A spin-3 Bose gas with collision energies 0, 2, 1, 1: bounds for all particle numbers

N bosons of spin f = 3 share one spatial mode, so each has 7 states. With n_F the number of pairs of total spin F = 0, 2, 4, 6,
H = 2 n₂ + n₄ + n₆.
Bound the ground-state energy E_N for every N, and the energy per pair e = lim 2E_N/N².

Bounds are rounded outwards (lower ones down, upper ones up).

The energy per pair is linear in the fractions x_F of pairs with each F, and any condensate bounds it from above. In one Zeeman state the x_F are squared Clebsch–Gordan coefficients, and the energies are about 1 for |3⟩, 1 for |2⟩, 1.286 for |1⟩ and 1.048 for |0⟩. The lowest has x = (0, 0, 5/11, 6/11). Among all superpositions of two Zeeman states, the following have the two lowest interior minima. The state √p |2⟩ + √(1 − p) |−2⟩ has p² + (1 − p)² + (10/7) p(1 − p), which is 6/7 ≤ 0.858 at p = 1/2. The state √p |1⟩ + √(1 − p) |−1⟩ has (9/7) p² + (9/7) (1 − p)² + (13/7) p(1 − p), which is 31/28 ≤ 1.108 at p = 1/2. A search over all 7 amplitudes finds nothing below the best of these, so e ≤ 0.858, with x ≈ (0.143, 0, 0.545, 0.312).

For k = 1, …, 6, the rank-k multipole's square, N + 2 Σ R_k(F) n_F with the 6j symbol R_k(F) = 7{3 3 F; 3 3 k}, isn't negative. So G_k = Σ R_k(F) x_F ≥ −1/(N − 1), which tends to 0. Minimizing over the x_F under such conditions bounds e from below. Start from e ≥ 0 at x₀ = 1, and each time impose the violated one that gains most.
1. G₃ = (−6 x₀ + x₂ + x₄ + x₆)/6 is −1 there. Imposing G₃ ≥ 0 gives e ≥ 0.857, at x₀ = 1/7 and x₄ = 6/7. In its place, G₅ (which was −1.0) would give 0.795 and G₁ (which was −1.0) would give 0.571.
2. G₁ = (−12 x₀ − 9 x₂ − 2 x₄ + 9 x₆)/12 is −2/7 there. Imposing G₁ ≥ 0 gains nothing, but moves the minimum to x₀ = 1/7, x₄ = 6/11 and x₆ = 24/77.
All 6 now hold. As Σ x_F = 1,
2 x₂ + x₄ + x₆ = 6/7 + (6/7) G₃ + x₂,
so for every N, (6/7) N(N − 1) − (6/7) N ≤ 2E_N ≤ (6/7) N(N − 1).

The two sides meet: e = 6/7, against a mean of 8/7 over all pair states. So the condensate √(1/2) |2⟩ + √(1/2) |−2⟩ is a global minimum, and any other also has G₃ = x₂ = 0. Unrounded, the best condensate has G₁ = 0, G₂ = 0, G₃ = 0, G₄ ≈ 0.42, G₅ = 0, G₆ ≈ 0.17.

At finite N, the bounds on E_N are:
N | ≥ (same certificate) | ≥ (linear program at this N) | ≤ (diagonalization) | ≤ (condensate)
8 | 20.5 | 20.5 | 21.8 | 24.0
9 | 27.0 | 27.0 | 28.7 | 30.9
12 | 51.4 | 51.4 | 53.4 | 56.6
16 | 96.0 | 96.0 | 98.8 | 102.9
24 | 226.2 | 226.2 | 230.6 | 236.6